Three-index conditions on a few orbitals: PNP with P–N at 2.3 Å, (11e, 10o)

The model geometry is linear, with these bond lengths in Å: each P–N 1.57. From there P1–N and P2–N are set to 2.3 Å, the pieces moving rigidly. H is the Coulomb Hamiltonian of 11 electrons in the 10 natural orbitals of a ²B₃g CASSCF/cc-pVDZ solution, with 13 inner orbitals (5 ag, 1 b₂g, 1 b₃g, 4 b₁u, 1 b₂u, 1 b₃u) kept full. This finite model is defined by its integrals in double precision, and its lower bounds say nothing about the continuum.

Orbitals (D2h labels; main atomic weights):
1 (ag): σ on N; N 2s 84%, P 3p 9%
2 (b₁u): σ(P–N); N 2p 56%, P 3p 44%
3 (b₂g): nonbonding π; P 3p 100%
4 (b₃u): π(P–N); N 2p 56%, P 3p 44%
5 (b₂u): π(P–N); N 2p 54%, P 3p 46%
6 (b₃g): nonbonding π; P 3p 100%
7 (b₃u): π*(P–N); P 3p 56%, N 2p 44%
8 (b₂u): π*(P–N); P 3p 54%, N 2p 46%
9 (ag): σ*(P–N); P 3p 90%, N 2s 8%
10 (b₁u): σ*(P–N); P 3p 55%, N 2p 42%

The determinant Φ with occupations |2222210000⟩ and unpaired spins up lies at −735.4398 hartree. E is H's lowest doublet eigenvalue, in millihartree (mEh) from there, and −E will be called the correlation energy. On which orbitals must T1 and T2′ be imposed to mend the DQG lower bound?

Energy bounds are rounded outwards (lower ones down, upper ones up). The gaps and percentages that follow come from the printed numbers.

⟨H⟩ is linear in the one- and two-electron density matrices (the moments), so its minimum under conditions that every state obeys is a lower bound, here certified in interval arithmetic. The minimizing moments are called the optimum. With annihilators a, occupations n = a†a and their total N, ⟨B†B⟩ ≥ 0 for any linear combination B of monomials aa (D), a†a† (Q) or a†a (G). For aaa (T1) or a†aa (T2), the three-electron terms cancel in ⟨B†B + BB†⟩ ≥ 0. T2′ is ⟨B†B + CC†⟩ ≥ 0, where C is of type a†aa and B adds single annihilators to it. With S_z = S = 1/2, the sum rules are ⟨X(N↑ − 6)⟩ = ⟨X(N↓ − 5)⟩ = ⟨XS₊⟩ = 0 for X = 1 or a†a.

Full CI (3,460 ²B₃g functions) gives a state Ψ with the leading weights |2222210000⟩ 0.468, |2222110100⟩ 0.081, |2222010200⟩ 0.062, |2221111100⟩ 0.043, |2220212000⟩ 0.036, |2112211010⟩ 0.031 and occupations 1.973, 1.784, 1.775, 1.726, 1.554, 1.001, 0.468, 0.449, 0.158, 0.113. With such a weight, Φ may lie well above the Hartree–Fock determinant, which would make relative gaps look smaller. Another doublet lies only about 1.6 mEh higher, so an optimum may resemble a mixture of states more than Ψ. Ψ proves E ≤ −345.2 and is numerically exact, so a lower bound's gap to that is its own slack. DQG gives E ≥ −421.8 in 0.7 s, a gap of 76.6 mEh, or 22% of the correlation energy.

Restricted to k orbitals, T1 and T2′ are matrices with one row for each operator, or C(2k,3) + 2k C(2k,2) + 2k rows. The DQG optimum, with (uncertified) occupations 1.953, 1.830, 1.263, 1.634, 1.625, 1.236, 0.481, 0.491, 0.338, 0.148, violates them by over 10⁻⁵ on 13 of the 45 pairs, 86 of the 120 triples and 199 of the 210 quadruples of orbitals. An eigenvalue is the least value of a condition's mean square over B with coefficients of norm 1. Each line below adds the conditions on one of the most violated sets to DQG, or on all sets of a size at once, as separate matrices.
orbitals | rows | lowest eigenvalue | E ≥ | DQG gap closed
{2,8} | 32 | −0.025 | −421.7 | 0.1%
{2,7} | 32 | −0.024 | −421.7 | 0.1%
{5,6,8} | 116 | −0.051 | −420.7 | 1.4%
{3,4,7} | 116 | −0.050 | −420.8 | 1.3%
{3,6,8} | 116 | −0.043 | −421.8 | 0%
{3,5,6,7} | 288 | −0.070 | −421.7 | 0.1%
{3,6,7,8} | 288 | −0.069 | −421.6 | 0.3%
{3,4,6,8} | 288 | −0.068 | −421.7 | 0.1%
{3,5,6,8} | 288 | −0.063 | −420.6 | 1.6%
all pairs | 1440 | – | −421.3 | 0.7%

Now grow the best of those quadruples, 3 [nonbonding π], 5 [π(P–N)], 6 [nonbonding π] and 8 [π*(P–N)], by adding each time the orbital that exposes the lowest eigenvalue. The DQG optimum violates T1 on the set. For B = a₈↓a₆↓a₅↓ (braces are anticommutators), {B†, B} = n₅↓n₆↓n₈↓ + (1−n₅↓)(1−n₆↓)(1−n₈↓) = 1 − n₅↓ − n₆↓ − n₈↓ + n₅↓n₆↓ + n₅↓n₈↓ + n₆↓n₈↓ has the mean 0.024 in Ψ, but −0.047 in that optimum.
The DQG optimum violates T2′ on the set. Take B₁ = a†₆↑a₈↓a₃↓ and B₂ = a†₈↑a₆↓a₃↓.
rounded mean of | Ψ | DQG
{B₁†, B₁} = n₃↓(1−n₆↑)n₈↓ + (1−n₃↓)n₆↑(1−n₈↓) = n₆↑ − n₃↓n₆↑ + n₃↓n₈↓ − n₆↑n₈↓ | 0.088 | 0.459
{B₂†, B₂} = n₃↓n₆↓(1−n₈↑) + (1−n₃↓)(1−n₆↓)n₈↑ | 0.061 | −0.002
{B₁†, B₂} = −[n₃↓ + (1−n₃↓)]a†₈↑a†₈↓a₆↓a₆↑ = −a†₈↑a†₈↓a₆↓a₆↑ | 0.008 | 0.143
The last column's −0.002 for B₂ is already impossible, and the cross term makes it worse. For B = B₁ − 3B₂, ⟨B†B + BB†⟩ = 0.459 − 9×0.002 − 6×0.143 = −0.417, against 0.589 in Ψ. With 288 rows on {3,5,6,8} (0.7 s), E ≥ −420.6: 1.6% of the DQG gap is closed.

Adding orbital 1, 2, 4, 7, 9 or 10 would expose an eigenvalue of −0.0077, −0.028, −0.075, −0.080, −0.013 or −0.014, so 7 [π*(P–N)] is next. The previous optimum violates T1 on the enlarged set. For B = a₇↑a₃↓a₃↑, {B†, B} = n₃↑n₃↓n₇↑ + (1−n₃↑)(1−n₃↓)(1−n₇↑) = 1 − n₃↑ − n₃↓ − n₇↑ + n₃↑n₃↓ + n₃↑n₇↑ + n₃↓n₇↑ has the mean 0.129 in Ψ, but −0.016 in that optimum.
The previous optimum violates T2′ on the enlarged set. Take B₁ = a†₃↑a₆↓a₆↑ and B₂ = a†₇↑a₈↑a₆↓.
rounded mean of | Ψ | optimum
{B₁†, B₁} = (1−n₃↑)n₆↑n₆↓ + n₃↑(1−n₆↑)(1−n₆↓) = n₃↑ − n₃↑n₆↑ − n₃↑n₆↓ + n₆↑n₆↓ | 0.031 | 0.172
{B₂†, B₂} = n₆↓(1−n₇↑)n₈↑ + (1−n₆↓)n₇↑(1−n₈↑) | 0.199 | 0.051
{B₁†, B₂} = −[n₆↓ + (1−n₆↓)]a†₆↑a†₇↑a₈↑a₃↑ = −a†₆↑a†₇↑a₈↑a₃↑ | −0.042 | −0.125
In the last column the cross term's size exceeds the Cauchy–Schwarz limit √(0.172×0.051) = 0.094. For B = B₁ + 2B₂, ⟨B†B + BB†⟩ = 0.172 + 4×0.051 − 4×0.125 = −0.124, against 0.659 in Ψ. With 580 rows on {3,5,6,7,8} (0.9 s), E ≥ −420.2: 2.1% of the DQG gap is closed.

Adding orbital 1, 2, 4, 9 or 10 would expose an eigenvalue of −0.0086, −0.040, −0.076, −0.011 or −0.024, so 4 [π(P–N)] is next. The previous optimum violates T1 on the enlarged set. Take B₁ = a₇↓a₅↓a₃↓, B₂ = a₈↓a₄↓a₃↓ and B₃ = a₇↓a₆↓a₄↓.
rounded mean of | Ψ | optimum
{B₁†, B₁} = n₃↓n₅↓n₇↓ + (1−n₃↓)(1−n₅↓)(1−n₇↓) = 1 − n₃↓ − n₅↓ − n₇↓ + n₃↓n₅↓ + n₃↓n₇↓ + n₅↓n₇↓ | 0.080 | 0.113
{B₂†, B₂} = n₃↓n₄↓n₈↓ + (1−n₃↓)(1−n₄↓)(1−n₈↓) | 0.112 | 0.099
{B₃†, B₃} = n₄↓n₆↓n₇↓ + (1−n₄↓)(1−n₆↓)(1−n₇↓) | 0.030 | 0.049
{B₁†, B₂} = [n₃↓ + (1−n₃↓)]a†₅↓a†₇↓a₈↓a₄↓ = a†₅↓a†₇↓a₈↓a₄↓ | −0.064 | −0.122
{B₁†, B₃} = [n₇↓ + (1−n₇↓)]a†₃↓a†₅↓a₆↓a₄↓ = a†₃↓a†₅↓a₆↓a₄↓ | 0.008 | −0.053
{B₂†, B₃} = −[n₄↓ + (1−n₄↓)]a†₃↓a†₈↓a₇↓a₆↓ = −a†₃↓a†₈↓a₇↓a₆↓ | −0.014 | −0.057
For B = B₁ + B₂ + B₃, the last column gives ⟨B†B + BB†⟩ = 0.113 + 0.099 + 0.049 − 2×0.122 − 2×0.053 − 2×0.057 = −0.203, against 0.082 in Ψ.
The previous optimum violates T2′ on the enlarged set. Take B₁ = a†₆↓a₈↑a₅↑, B₂ = a†₅↓a₆↑a₅↑ and B₃ = a†₄↓a₅↑a₃↑.
rounded mean of | Ψ | optimum
{B₁†, B₁} = n₅↑(1−n₆↓)n₈↑ + (1−n₅↑)n₆↓(1−n₈↑) = n₆↓ − n₅↑n₆↓ + n₅↑n₈↑ − n₆↓n₈↑ | 0.047 | 0.159
{B₂†, B₂} = n₅↑(1−n₅↓)n₆↑ + (1−n₅↑)n₅↓(1−n₆↑) | 0.076 | 0.059
{B₃†, B₃} = n₃↑(1−n₄↓)n₅↑ + (1−n₃↑)n₄↓(1−n₅↑) | 0.100 | 0.052
{B₁†, B₂} = [n₅↑ + (1−n₅↑)]a†₅↓a†₈↑a₆↓a₆↑ = a†₅↓a†₈↑a₆↓a₆↑ | 0.001 | −0.051
{B₁†, B₃} = −[n₅↑ + (1−n₅↑)]a†₄↓a†₈↑a₆↓a₃↑ = −a†₄↓a†₈↑a₆↓a₃↑ | −0.002 | −0.050
{B₂†, B₃} = −[n₅↑ + (1−n₅↑)]a†₄↓a†₆↑a₅↓a₃↑ = −a†₄↓a†₆↑a₅↓a₃↑ | −0.010 | −0.041
For B = B₁ + 2B₂ + 2B₃, the last column gives ⟨B†B + BB†⟩ = 0.159 + 4×0.059 + 4×0.052 − 4×0.051 − 4×0.050 − 8×0.041 = −0.129, against 0.667 in Ψ. With 1,024 rows on {3,4,5,6,7,8} (1.2 s), E ≥ −414.3: 9.8% of the DQG gap is closed.

Adding orbital 1, 2, 9 or 10 would expose an eigenvalue of −0.0089, −0.046, −0.011 or −0.032, so 2 [σ(P–N)] is next. With 1,652 rows on {2,3,4,5,6,7,8} (1.5 s), E ≥ −412.1: 13% of the DQG gap is closed.

Adding orbital 1, 9 or 10 would expose an eigenvalue of −0.019, −0.047 or −0.038, so 9 [σ*(P–N)] is next. With 2,496 rows on {2,3,4,5,6,7,8,9} (2.5 s), E ≥ −409.2: 16% of the DQG gap is closed.

Adding orbital 1 or 10 would expose an eigenvalue of −0.033 or −0.070, so 10 [σ*(P–N)] is next. With 3,588 rows on {2,3,4,5,6,7,8,9,10} (5.3 s), E ≥ −392.2: 39% of the DQG gap is closed.

Orbital 1 [σ on N] comes last. With 4,960 rows on {1,2,3,4,5,6,7,8,9,10} (10 s), E ≥ −372.2: 65% of the DQG gap is closed, and 27.0 mEh (7.8% of the correlation energy) is left.

So 9 of the 10 orbitals, with 72% of the rows, bring 60% of what all 10 gain.